Bounds on BeHe₂⁶⁺ (isosceles triangle with apex angle 120°, R = 1 bohr) carried over from other molecules

Two electrons move in the continuum around fixed nuclei: He(1) and He(2) are each a distance R from Be, at an angle of 120°, where R = 1. In atomic units Ĥ = h₁ + h₂ + 1/r₁₂, with h = −∇²/2 − 2/r_He(1) − 4/r_Be − 2/r_He(2). Energies omit the nuclear repulsion, 2·8/1 + 4/1.732 ≈ 18.309. The point group is C2v, with He(1) at (0, 0.87, −0.25), Be at (0, 0, 0.25) and He(2) at (0, −0.87, −0.25). How well do certified results for other charges and sizes bound the energy E of its lowest singlet and triplet, with no new integral?

Bounds are rounded outwards (lower ones down, upper ones up), with L/κ and its weighted sum rounded down. Percentages come from the printed numbers.

Let another molecule have the certified lower bound L, and fit on some of these centres when enlarged κ times. Scaling gives κT − ΣZ/r + 1/r₁₂ ≥ L/κ with its charges Z, where T is the kinetic energy. Averaging over equivalent placings shares those charges out. From a library of solved molecules of comparable charge and size, a linear program picks some, with weights w that use no more repulsion than Ĥ has (Σw ≤ 1), and leave a share t = 1 − Σwκ ≥ 0 of T. If charges totalling z are still missing, they and tT are bounded like a hydrogenic atom, which costs z²/t for singlets and 5z²/(8t) for triplets. Then E is at least Σ wL/κ less that cost. Each row names a molecule, its charges and the centres that it is put on, and κ is the first two centres' distance here over that in the molecule (rounded up if irrational).

singlets of diatomics | L | κ | Z at He(1) | Z at Be | L/κ | w
Be₂⁶⁺ (4, 4) on He(1), Be | −23.854 | 1/1 = 1 | 2 | 4 | −23.854 | 1
weighted sum |  | 1 | 2 | 4 | −23.8540 | 1

No charge is missing, so E ≥ −23.8540.

singlets of up to three centres | L | κ | Z at He(1) | Z at Be | L/κ | w
LiHeH⁴⁺ (2, 3, 1) on He(1), Be, He(2) | −12.260 | 1/1.25 = 0.8 | 1.5 | 3 | −15.325 | 5/17
BeHeH⁵⁺ (2, 4, 1) on He(1), Be, He(2) | −19.757 | 1/1 = 1 | 1.5 | 4 | −19.757 | 1/17
BHe₂⁷⁺ (2, 5, 2) on He(1), Be, He(2) | −32.142 | 1/0.8 = 1.25 | 2 | 5 | −25.714 | 8/17
Li₃⁷⁺ (3, 3, 3) on He(1), Be, He(2) | −16.065 | 1/1.5 = 2/3 | 3 | 3 | −24.098 | 3/17
weighted sum |  | 1 | 2 | 4 | −22.0229 | 1

No charge is missing, so E ≥ −22.0229. From above, the library's best singlet trial function for this shape, that of BHe₂⁷⁺ (2, 5, 2) on He(1), Be, He(2), with κ = 1.25, has T ≤ 21.870, 1/r₁₂ ≤ 2.791 and Σ1/r ≥ 2.570 at He(1)/He(2) and 9.303 at Be, so E ≤ 21.870/1.25² + (2.791 − 4·2.570 − 4·9.303)/1.25 ≤ −21.764.

triplets of diatomics | L | κ | Z at He(1) | Z at Be | L/κ | w
Be₂⁶⁺ (4, 4) on He(1), Be | −22.842 | 1/1 = 1 | 2 | 4 | −22.842 | 1
weighted sum |  | 1 | 2 | 4 | −22.8420 | 1

No charge is missing, so E ≥ −22.8420.

triplets of up to three centres | L | κ | Z at He(1) | Z at Be | L/κ | w
He₃⁴⁺ (2, 2, 2) on He(1), Be, He(2) | −7.241 | 1/2 = 0.5 | 2 | 2 | −14.482 | 1/3
BHe₂⁷⁺ (2, 5, 2) on He(1), Be, He(2) | −25.158 | 1/0.8 = 1.25 | 2 | 5 | −20.127 | 2/3
weighted sum |  | 1 | 2 | 4 | −18.2454 | 1

No charge is missing, so E ≥ −18.2454. From above, the library's best triplet trial function for this shape, that of BHe₂⁷⁺ (2, 5, 2) on He(1), Be, He(2), with κ = 1.25, has T ≤ 17.061, 1/r₁₂ ≤ 1.237 and Σ1/r ≥ 2.992 at He(1)/He(2) and 6.296 at Be, so E ≤ 17.061/1.25² + (1.237 − 4·2.992 − 4·6.296)/1.25 ≤ −17.812.

Solving this system directly shows the losses. In brackets is each bound's distance from the direct upper bound, relative to the ionization energy (the ion's ground energy, from a separate trial function, less this level's upper bound: −12.048 + 21.789 = 9.741 for ¹A₁, −12.048 + 17.873 = 5.825 for ³B₂):

spin | direct enclosure | direct, without electron repulsion | carried lower bounds | carried upper bound
singlet | [−21.7890752, −21.7890612] | −24.106 (24%) | −23.8540 (21%), −22.0229 (2.4%) | −21.764 (0.26%)
triplet | [−17.8738436, −17.8737688] | −18.894 (18%) | −22.8420 (85%), −18.2454 (6.4%) | −17.812 (1.1%)

The carried bounds alone put the triplet at least 3.5186 above the singlet.